Building the Kantorovich potential of three electrons on 12 sites of a square lattice

A finite lattice model has three electrons, at most one per site. The sites are A (0,0), B (1,0), C (2,0), D (1,1), E (2,1), F (3,1), G (1,2), H (2,2), J (3,2), K (1,3), L (2,3), M (0,4):

  A B C
    D E F
    G H J
    K L
  M

The softened Coulomb pair energy 300/√(r² + 4) is rounded to w = 134, 122, 106, 100, 87, 83, 80, 73, 67, 65, 64, 61 at squared distances r² = 1, 2, 4, 5, 8, 9, 10, 13, 16, 17, 18, 20. The mean occupations are ρ = A 0.3, B 0.55, C 0.7, D 0.3, E 0.3, F 0.2, G 0.15, H 0.15, J 0.1, K 0.1, L 0.1, M 0.05. A plan is a mixture of configurations (lists of occupied sites) with these means, and V is the least mean repulsion of any plan. No quantum state with these occupations has less.

The pair energies are
    B   C   D   E   F   G   H   J   K   L   M
A 134 106 122 100  80 100  87  73  80  73  67
B     134 134 122 100 106 100  87  83  80  65
C         122 134 122 100 106 100  80  83  61
D             134 106 134 122 100 106 100  80
E                 134 122 134 122 100 106  73
F                     100 122 134  87 100  64
G                         134 106 134 122 100
H                             134 122 134  87
J                                 100 122  73
K                                     134 122
L                                         100

Given any potential u on the sites, call a configuration's repulsion minus its sum of u its net energy. If c is the lowest of the 220 net energies, averaging gives V ≥ c + Σ u_i ρ_i. Start from u = 0. The lowest configuration is AFM, so V ≥ c = 80 + 67 + 64 = 211.

If every lowest configuration has at most k electrons in a set S, but ρ(S) > k, raising u on S by δ gains δ(ρ(S) − k), until a fuller configuration ties. Each step scans many sets for an S with a large gain. It lists the configurations that are lowest, then one that ties with them soonest and its present net energy.
1. S = ABCDEFGHJ has ρ = 2.75 but gets 2 from AFM. ACJ has 3 there, at 279, so δ = 68. Now u = (68, 68, 68, 68, 68, 68, 68, 68, 68, 0, 0, 0), c = 75, V ≥ 262.
2. S = BCDEKL has ρ = 2.05 but gets at most 1 from ACJ, AFM, AGJ. BCJ has 2 there, at 321 − 68 − 68 − 68 = 117, so δ = 42. Now u = (68, 110, 110, 110, 110, 68, 68, 68, 68, 42, 42, 0), c = 33, V ≥ 306.1.
3. S = ABCDEFGH has ρ = 2.65 but gets 2 from ACJ, BCJ, BDJ. ACE has 3 there, at 340 − 68 − 110 − 110 = 52, so δ = 19. Now u = (87, 129, 129, 129, 129, 87, 87, 87, 68, 42, 42, 0), c = −5, V ≥ 318.45.
4. S = DEGHKLM has ρ = 1.15 but gets at most 1 from ACE, ACJ, BCG, BCH, BCJ, BDF, BDJ. BEM has 2 there, at 260 − 129 − 129 = 2, so δ = 7. Now u = (87, 129, 129, 136, 136, 87, 94, 94, 68, 49, 49, 7), c = −12, V ≥ 319.5.
5. S = KL has ρ = 0.2 but gets none from ACE, BCG, BCH, BDF, BDJ, BEM. BCK has 1 there, at 297 − 129 − 129 − 49 = −10, so δ = 2. Now u = (87, 129, 129, 136, 136, 87, 94, 94, 68, 51, 51, 7), c = −12, V ≥ 319.9.
6. S = ADGHKLM has ρ = 1.15 but gets 1 from ACE, BCG, BCH, BCK, BCL, BDF, BDJ, BEM. ACH has 2 there, at 299 − 87 − 129 − 94 = −11, so δ = 1. Now u = (88, 129, 129, 137, 136, 87, 95, 95, 68, 52, 52, 8), c = −13, V ≥ 320.05.
7. S = EFGHJKL has ρ = 1.1 but gets 1 from ACE, ACH, BCG, BCH, BCK, BCL, BDF, BDJ, BEM, CDL. BEK has 2 there, at 305 − 129 − 136 − 52 = −12, so δ = 1. Now u = (88, 129, 129, 137, 137, 88, 96, 96, 69, 53, 53, 8), c = −14, V ≥ 320.15.
8. S = CFJM has ρ = 1.05 but gets at most 1 from ACE, ACH, BCG, BCH, BCK, BCL, BDF, BDJ, BEK, BEM, CDL. CDJ has 2 there, at 322 − 129 − 137 − 69 = −13, so δ = 1. Now u = (88, 129, 130, 137, 137, 89, 96, 96, 70, 53, 53, 9), c = −15, V ≥ 320.2.
9. S = EFGHJKL has ρ = 1.1 but gets 1 from ACE, ACH, BCG, BCH, BCK, BCL, BDF, BDJ, BEM, CDJ, CDL. BEK has 2 there, at 305 − 129 − 137 − 53 = −14, so δ = 1. Now u = (88, 129, 130, 137, 138, 90, 97, 97, 71, 54, 54, 9), c = −16, V ≥ 320.3.

No set is short now, yet the lowest configurations still can't be mixed into ρ. Maximizing over all potentials at once, a linear program, gives u = (82, 123, 130, 131, 138, 96, 97, 97, 71, 54, 54, 9), c = −10 and V ≥ 320.6. Its lowest configurations do yield a plan, which attains that bound:
probability | configuration | repulsion | sum of u
0.2 | ACE | 106 + 100 + 134 = 340 | 350
0.15 | BDF | 134 + 100 + 106 = 340 | 350
0.1 | ACH | 106 + 87 + 106 = 299 | 309
0.1 | BCG | 134 + 106 + 100 = 340 | 350
0.1 | CDJ | 122 + 100 + 100 = 322 | 332
0.05 | BCH | 134 + 100 + 106 = 340 | 350
0.05 | BCK | 134 + 83 + 80 = 297 | 307
0.05 | BCL | 134 + 80 + 83 = 297 | 307
0.05 | BEK | 122 + 83 + 100 = 305 | 315
0.05 | BEM | 122 + 65 + 73 = 260 | 270
0.05 | BFG | 100 + 106 + 100 = 306 | 316
0.05 | CDL | 122 + 83 + 100 = 305 | 315
Hence V = 0.2·340 + 0.15·340 + 0.1·299 + 0.1·340 + 0.1·322 + 0.05·340 + 0.05·297 + 0.05·297 + 0.05·305 + 0.05·260 + 0.05·306 + 0.05·305 = 320.6, which is 120.4 below the mean field, Σ_{i<j} w_ij ρ_i ρ_j ≈ 441. Relative to that 120.4, the gap was 91% initially, 12% after step 2, 0.58% after step 5, 0.37% after step 7 and 0.25% after step 9.

Since c doesn't depend on ρ, the same u is a tangent bound for every other density:
charge moved | tangent bound | exact | an optimal plan
0.05 from K to B | 320.6 + 0.05·69 = 324.05 | 324.05 | 0.2 ACE + 0.2 BDF + 0.15 BCG + 0.1 ACH + 0.1 BCL + 0.1 CDJ + 0.05 BCH + 0.05 BEK + 0.05 BEM
0.1 from D to F | 320.6 − 0.1·35 = 317.1 | 317.5 | 0.25 ACE + 0.15 BFG + 0.1 BCH + 0.1 BCL + 0.1 BDF + 0.1 CDJ + 0.05 ACH + 0.05 BCK + 0.05 BFK + 0.05 CEM
0.15 from G to E | 320.6 + 0.15·41 = 326.75 | 326.8 | 0.3 ACE + 0.2 BDF + 0.15 BCH + 0.1 BCL + 0.1 BEK + 0.1 CDJ + 0.05 CEM
0.2 from D to J | 320.6 − 0.2·60 = 308.6 | 310.3 | 0.15 ACJ + 0.15 BCH + 0.15 BFG + 0.1 ACE + 0.1 BCL + 0.1 BEK + 0.1 CDJ + 0.05 AEF + 0.05 BCJ + 0.05 CEM